Electrons at fillings 2/11, 2/7 and 4/9 of a Landau level that is 75% n = 1 and 25% n = 0, near a stronger dielectric

Spin-polarized electrons on the infinite plane are confined to a Landau level that is 75% n = 1 and 25% n = 0, with ν particles per flux quantum. Lengths are in magnetic lengths ℓ, and energies in e²/ℓ. A half-space with 9 times the host's permittivity begins at distance 2, which gives each unit charge an image −0.8. The pair potential is v(r) = 1/r − 0.8/√(r² + 16), with transform v̂(k) = 2π(1 − 0.8 exp(−4k))/k. The level's form factor is F = 1 − (3/8)x, with x = k². We bound ε, the least interaction energy per particle less the uniform mean field, in this projected model.

Bounds are rounded outwards: lower ones and their terms down, and upper ones (the trial states' energies) up. Gaps and percentages come from the printed numbers.

The guiding centres Rⱼ have a structure factor s = ⟨|Σⱼ exp(ik·Rⱼ)|²⟩/N ≥ 0, averaged over angles and without the mean density's peak. Write x = k² and [f] = ∫s f exp(−x/2) dx. A particle has on average aₘ = 2ν − 2(−1)ᵐ + [Lₘ] ≥ 0 partners of relative angular momentum m, with Laguerre's Lₘ(x). The statistics make aₘ = 0 for even m. With U = (1 − (3/8)x)² v̂/(4π), ε = ε₀ + [U]/2, where ε₀ = −½∫U exp(−x/2) dx = −0.33265, rounded down. Since s ≥ 0, any W ≤ U has [W] ≤ [U]. A certificate is a W whose moment the constraints bound from below. Interval arithmetic proves each inequality for all x > 0.

Those are the pair constraints. For three-fermion operators O, ⟨O†O + OO†⟩ ≥ 0 gives matrix conditions on the same unknowns. T2 is for a pair with odd m and a hole with angular momentum j about it, up to some m + j. Its diagonal is aₘ/4 + [ψ] ≥ 1, where ψ = 2(i!/(i + l)!) xˡ Lᵢ⁽ˡ⁾(x)² exp(−x/2), i = min(m, j) and l = |m − j|. T1 is for three particles, up to some total angular momentum, and starts with 3a₁ + a₃ ≥ 16 − 16/(3ν).

ν = 2/11.
W = 0.216L₀ + 0.106L₁ + 0.085L₂ + 0.018L₃ = 0.425 − 0.33x + 0.139x²/2 − 0.018x³/6 ≤ U

x | 0.5 | 1 | 1.7 | 4 | 7.5 | 10 | 15
U | 0.4447 | 0.1925 | 0.0502 | 0.0625 | 0.5998 | 1.196 | 2.762
W | 0.2770 | 0.1615 | 0.0501 | 0.0250 | 0.5938 | 1.075 | 0.9875

So [W] = 0.354 − 0.85ν + 0.106a₁ + 0.018a₃, and ε ≥ −0.33265 + 0.09972 = −0.23293.

ν = 2/7.
W = 0.1959L₀ + 0.0892L₁ + 0.081L₂ + 0.0171L₃ + 0.0037L₄ + 0.0005L₅ = 0.3874 − 0.3198x + 0.1595x²/2 − 0.0369x³/6 + 0.0062x⁴/24 − 0.0005x⁵/120 ≤ U

x | 0.5 | 1 | 2.2 | 4 | 7.8 | 10 | 15 | 20.1
U | 0.4447 | 0.1925 | 0.0103 | 0.0625 | 0.6634 | 1.196 | 2.762 | 4.766
W | 0.2467 | 0.1415 | 0.0102 | 0.0525 | 0.6624 | 1.181 | 2.692 | 4.734

So [W] = 0.3476 − 0.7748ν + 0.0892a₁ + 0.0171a₃ + 0.0005a₅, and ε ≥ −0.33265 + 0.06311 = −0.26954.

ν = 4/9.
W = 0.138L₀ + 0.0568L₁ + 0.0646L₂ + 0.0123L₃ = 0.2717 − 0.2229x + 0.1015x²/2 − 0.0123x³/6 ≤ U

x | 0.5 | 1 | 2 | 3 | 4 | 6 | 10 | 15
U | 0.4447 | 0.1925 | 0.0220 | 0.0045 | 0.0625 | 0.3189 | 1.196 | 2.762
W | 0.1727 | 0.0975 | 0.0125 | 0.0044 | 0.0609 | 0.3185 | 1.068 | 1.428

So [W] ≥ 0.07468 + 0.0199a₁ + 0.0123(3a₁ + a₃ − 4), and ε ≥ −0.33265 + 0.03734 = −0.29531.

Upper bounds come from Hartree–Fock states. Uniform occupation gives νε₀, and each density wave adds its direct energy less its exchange.

State | ν = 2/11 | ν = 2/7 | ν = 4/9
uniform occupation | −0.0604 | −0.0950 | −0.1478
stripes | −0.1709 (period 5.1) | −0.2095 (period 4.6) | −0.2450 (period 4.3)
triangular Wigner crystal | −0.2037 | −0.2370 | −0.2550
triangular crystal of 2-particle bubbles | −0.1178 | −0.1915 | −0.2468
triangular crystal of 3-particle bubbles | – | −0.1372 | −0.2255

Optimized lower bounds follow, first from the pair constraints up to a given m, and last with one group of them left out.

Constraints | ν = 2/11 | ν = 2/7 | ν = 4/9 | Time
s ≥ 0 alone | −0.3327 | −0.3327 | −0.3327 | –
m ≤ 1 | −0.3309 | −0.3327 | −0.3327 | 0.05 s
m ≤ 3 | −0.2323 | −0.2712 | −0.3040 | 0.05 s
m ≤ 5 | −0.2195 | −0.2694 | −0.2988 | 0.07 s
m ≤ 7 | −0.2168 | −0.2687 | −0.2986 | 0.09 s
m ≤ 11 | −0.2165 | −0.2683 | −0.2979 | 0.1 s
m ≤ 15 | −0.2164 | −0.2680 | −0.2978 | 0.2 s
m ≤ 19 | −0.2163 | −0.2680 | −0.2978 | 0.2 s
pairs and T1 to 15 | −0.2163 | −0.2680 | −0.2909 | 0.3 s
pairs and T2 to 4 | −0.2163 | −0.2680 | −0.2969 | 0.2 s
pairs and T2 to 10 | −0.2162 | −0.2608 | −0.2845 | 0.4 s
pairs and T1 to 15 and T2 to 16 | −0.2157 | −0.2582 | −0.2835 | 1.5 s
m ≤ 19 without the statistics' zeros | −0.2164 | −0.2689 | −0.3017 | –
m ≤ 19 without aₘ ≥ 0 | −0.2826 | −0.2890 | −0.2987 | –

With gaps relative to the best trial state's gain over uniform occupation:
At ν = 2/11, −0.2157 ≤ ε ≤ −0.2037 (8.4%); T1 and T2 close 4.8% of the gap that pairs leave.
At ν = 2/7, −0.2582 ≤ ε ≤ −0.2370 (15%); T1 and T2 close 32% of the gap that pairs leave.
At ν = 4/9, −0.2835 ≤ ε ≤ −0.2550 (27%); T1 and T2 close 33% of the gap that pairs leave.

The first amplitudes at the relaxations' optima are uncertified, and 0 means under 0.0005.

m | 1 | 3 | 5 | 7
pseudopotential Vₘ | 0.309 | 0.162 | 0.100 | 0.0739
ν = 2/11: aₘ with pair constraints | 0 | 0 | 0 | 0
with T1 and T2 | 0 | 0 | 0 | 0.58
in the best trial state | 0.01 | 0.09 | 0.46 | 1.09
ν = 2/7: aₘ with pair constraints | 0 | 0 | 2.73 | 3.58
with T1 and T2 | 0 | 0.54 | 2.57 | 1.18
in the best trial state | 0.13 | 0.89 | 1.81 | 1.74
ν = 4/9: aₘ with pair constraints | 0 | 3.39 | 3.17 | 0
with T1 and T2 | 0.39 | 2.84 | 2.16 | 1.26
in the best trial state | 0.83 | 2.31 | 2.05 | 1.29